Temple's inequality by Wick ordering in two dimensions

(a) A particle in two dimensions has H = −∇² + V with V = x²y²/4 + y⁴/4 + 4x² + 4y² (ħ²/2m = 1). E₀ is its lowest energy. Enclose E₀ from the mean and variance of H in a Gaussian.
(b) As in (a), with V = x²y² + y⁴/4 + 4x² + 4y².
(c) As in (a), with V = 2x²y² + y⁴/4 + 4x² + 4y².

Bounds are rounded outwards (lower ones down, upper ones up), and energy variances are rounded up. Gaps and percentages come from the rounded numbers as printed.

(a) The ground state is unchanged by every reversal of coordinates that keeps V; let E₁ be the next such level. With V₀ = 4x² + 4y²,
  V − V₀ = y⁴/4 + x²y²/4
V₀'s first such excited state is the one that grows as x² times its Gaussian, at 2 + 2 + 4 + 4 = 12, so E₁ ≥ 12 = ρ. If E₁ ≥ ρ, then (H − E₀)(H − ρ) ≥ 0, so a state of mean energy η < ρ and variance σ² gives Temple's bounds η − σ²/(ρ − η) ≤ E₀ ≤ η.

If a Gaussian φ² gives x the variance α, the Wick powers :x²: = x² − α, :x³: = x³ − 3αx and :x⁴: = x⁴ − 6αx² + 3α² are orthogonal, with ⟨(:xⁿ:)²⟩ = n!αⁿ. Mixed powers are their products. In them, the constant term of Hφ/φ is η and the rest gives σ².

Take φ = e^(−x² − y²), with variances (1/4, 1/4). Then
  Hφ/φ = x²y²/4 + y⁴/4 + 4
    = (1/4):x²y²: + (1/4):y⁴: + (1/16):x²: + (7/16):y²: + 65/16
  σ² = (1/4)²(1/64) + (1/4)²(3/32) + (1/16)²(1/8) + (7/16)²(1/8) ≤ 0.0313
with 76% of that from :y²:. So η = 65/16 and E₀ ≥ 65/16 − 0.0313/(12 − 65/16) > 4.05855.

Take φ = e^(−x² − 21y²/20), with variances (1/4, 5/21). Then
  Hφ/φ = x²y²/4 + y⁴/4 − 41y²/100 + 41/10
    = (1/4):x²y²: + (1/4):y⁴: + (5/84):x²: + (27/2800):y²: + 47743/11760
  σ² = (1/4)²(25/1764) + (1/4)²(5000/64827) + (5/84)²(1/8) + (27/2800)²(50/441) ≤ 0.00616
with 78% of that from :y⁴:. So η = 47743/11760 and E₀ ≥ 47743/11760 − 0.00616/(12 − 47743/11760) > 4.05900.

So 4.05900 ≤ E₀ ≤ 4.05978, a gap of 0.019% of the zero-point energy. Numerically (uncertified) E₀ ≈ 4.059403. On the same scale the lower bounds 4.05855 and 4.05900 miss it by 0.021% and under 0.01%, and the upper bounds 4.06250 and 4.05978 by 0.076% and under 0.01%.

(b) With V₀ = 4x² + 4y²,
  V − V₀ = y⁴/4 + x²y²
V₀'s first such excited state is the one that grows as x² times its Gaussian, at 2 + 2 + 4 + 4 = 12, so E₁ ≥ 12 = ρ.

Take φ = e^(−x² − y²), with variances (1/4, 1/4). Then
  Hφ/φ = x²y² + y⁴/4 + 4
    = :x²y²: + (1/4):y⁴: + (1/4):x²: + (5/8):y²: + 263/64
  σ² = (1/64) + (1/4)²(3/32) + (1/4)²(1/8) + (5/8)²(1/8) ≤ 0.0782
with 62% of that from :y²:. So η = 263/64 and E₀ ≥ 263/64 − 0.0782/(12 − 263/64) > 4.09946.

Take φ = e^(−25x²/24 − 13y²/12), with variances (6/25, 3/13). Then
  Hφ/φ = x²y² + y⁴/4 − 49x²/144 − 25y²/36 + 17/4
    = :x²y²: + (1/4):y⁴: − (205/1872):x²: − (1267/11700):y²: + 27739/6760
  σ² = (1296/105625) + (1/4)²(1944/28561) + (205/1872)²(72/625) + (1267/11700)²(18/169) ≤ 0.0192
with 64% of that from :x²y²:. So η = 27739/6760 and E₀ ≥ 27739/6760 − 0.0192/(12 − 27739/6760) > 4.10097.

So 4.10097 ≤ E₀ ≤ 4.10341, a gap of 0.059% of the zero-point energy. Numerically (uncertified) E₀ ≈ 4.102144. On the same scale the lower bounds 4.09946 and 4.10097 miss it by 0.065% and 0.029%, and the upper bounds 4.10938 and 4.10341 by 0.18% and 0.031%.

(c) With V₀ = 4x² + 4y²,
  V − V₀ = y⁴/4 + 2x²y²
V₀'s first such excited state is the one that grows as x² times its Gaussian, at 2 + 2 + 4 + 4 = 12, so E₁ ≥ 12 = ρ.

Take φ = e^(−x² − y²), with variances (1/4, 1/4). Then
  Hφ/φ = 2x²y² + y⁴/4 + 4
    = 2:x²y²: + (1/4):y⁴: + (1/2):x²: + (7/8):y²: + 267/64
  σ² = 2²(1/64) + (1/4)²(3/32) + (1/2)²(1/8) + (7/8)²(1/8) ≤ 0.196
with 49% of that from :y²:. So η = 267/64 and E₀ ≥ 267/64 − 0.196/(12 − 267/64) > 4.1468.

Take φ = e^(−25x²/24 − 9y²/8), with variances (6/25, 2/9). Then
  Hφ/φ = 2x²y² + y⁴/4 − 49x²/144 − 17y²/16 + 13/3
    = 2:x²y²: + (1/4):y⁴: + (5/48):x²: − (299/1200):y²: + 1123/270
  σ² = 2²(64/5625) + (1/4)²(128/2187) + (5/48)²(72/625) + (299/1200)²(8/81) ≤ 0.0566
with 80% of that from :x²y²:. So η = 1123/270 and E₀ ≥ 1123/270 − 0.0566/(12 − 1123/270) > 4.1520.

So 4.1520 ≤ E₀ ≤ 4.1593, a gap of 0.18% of the zero-point energy. Numerically (uncertified) E₀ ≈ 4.15574. On the same scale the lower bounds 4.1468 and 4.1520 miss it by 0.22% and 0.090%, and the upper bounds 4.1719 and 4.1593 by 0.39% and 0.086%.